Anisotropic four-photon Rabi model with a Stark term and a Kerr term: lowest level of a sector

A doublet (σz = ±1, σ₊ = σ₋† = |↑⟩⟨↓|) couples to an untruncated oscillator a. In units of a's quantum,
H = a†a + 0.25σz + 0.5σz a†a + 0.25a†²a² + 0.03(a⁴σ₊ + a†⁴σ₋) + 0.01(a†⁴σ₊ + a⁴σ₋).
Enclose the lowest energy E among the states that H connects to |0,↑⟩ (no quanta).

Bounds are rounded outwards (lower ones down, upper ones up). Gaps, misses and percentage errors come from the printed numbers.

a⁴σ₋ annihilates |0,↑⟩, and a†⁴σ₋ and a†⁴σ₊ alternately generate |0,↑⟩, |4,↓⟩, |8,↑⟩, |12,↓⟩, |16,↑⟩, …. In this chain d(n) = ⟨n|H|n⟩ and β(n) = ⟨n−1|H|n⟩², counting sites from 0.
|8j,↑⟩: d(2j) = 8j + 0.25 + 0.5(8j) + 0.25(8j)(8j−1) = 16j² + 10j + 0.25, β(2j) = 0.0001(8j)(8j−1)(8j−2)(8j−3).
|8j+4,↓⟩: d(2j+1) = (8j+4) − 0.25 − 0.5(8j+4) + 0.25(8j+4)(8j+3) = 16j² + 18j + 4.75, β(2j+1) = 0.0009(8j+4)(8j+3)(8j+2)(8j+1).
Thus d = 0.25, 4.75, 26.25, 38.75, 84.25, 104.75, 174.25, 202.75, … and β = 0, 0.0216, 0.168, 10.692, 4.368, 104.652, 25.5024, 442.26, ….

For any weight q > 0, a link can lower the energy by at most qψ(n)² + (β/q)ψ(n−1)², by a completed square. So H ≥ diag R, with R(n) = d(n) − q(n) − β(n+1)/q(n+1) and q(0) = 0. The weights q(2j) = 0.2(8j)(8j−1) and q(2j+1) = 0.2(8j+4)(8j+3) give
R(2j) = 16j² + 10j + 0.25 − 0.2(8j)(8j−1) − 0.0045(8j+2)(8j+1) = 2.912j² + 11.492j + 0.241,
R(2j+1) = 16j² + 18j + 4.75 − 0.2(8j+4)(8j+3) − 0.0005(8j+6)(8j+5) = 3.168j² + 6.756j + 2.335.
So R = 0.241, 2.335, 14.645, 12.259, 34.873, … and E ≥ R(0) = 0.241.

Now keep sites 0 to 3 exact. Beyond site 3, R(n) ≥ R(5) = 28.519 ≥ x = 0.245, so there the pivots of H − x, eliminated inwards by p(n) = d(n) − x − β(n+1)/p(n+1), are at least q(n). From q(4) = 48, rounding down:
p(3): 38.505 − 4.368/48 → 38.414
p(2): 26.005 − 10.692/38.414 → 25.7266
p(1): 4.505 − 0.168/25.7266 → 4.4984
p(0): 0.005 − 0.0216/4.4984 → 0.0001
All are positive, so E ≥ 0.245. The state ψ = (100, −3) has Σψ² = 10009 and Σdψ² = 2500 + 42.75 = 2542.75, and the links subtract 2(300√0.0216) ≥ 88.1, so ⟨H⟩ ≤ (2542.75 − 88.1)/10009 ≤ 0.2453.

The coupling lowers the level by S = d(0) − E ≈ 0.00480. Each row is a separate certificate, whose pivots keep more digits than the worked ones.
last site kept | lower (pivots) | upper (chain cut there) | gap/S | time
1 | 0.245189 | 0.245206 | 0.0035 | 6 ms
2 | 0.24519812 | 0.24519824 | 2.5e-5 | 6 ms
3 | 0.2451981556 | 0.2451981559 | 6.3e-8 | 7 ms

The bound 0.241 misses by 87% of S, of which 53% is ⟨R⟩ − R(0) and 47% the dropped squares. Uncertified, ⟨a†a⟩ ≈ 0.00427 and ⟨σz⟩ ≈ 0.998.

Second-order perturbation theory about site 0 gives 0.25 − 0.0216/4.5 ≈ 0.245200000, which is too high by 0.038% of S. Fourth order adds (0.0216/4.5²)(0.0216/4.5 − 0.168/26) ≈ −0.000001772, and the sum, 0.245198228, is too high by 0.0015% of S. Without the even links (rotating-wave approximation) the lowest level is in the pair |0,↑⟩, |4,↓⟩, at 2.5 − √(2.25² + 0.0216) ≈ 0.245205, which is too high by 0.14% of S.

With the couplings scaled by λ, new round weights, and the miss and S taken from each row's upper bound:
λ | bound from the least R | E | its miss/S
0.25 | 0.249250 | [0.249699, 0.249700] | 150%
0.5 | 0.24775 | [0.24879, 0.24880] | 88%
1.5 | 0.2230 | [0.2391, 0.2392] | 150%
2 | 0.2140 | [0.2307, 0.2308] | 88%
3 | 0.1690 | [0.2065, 0.2066] | 87%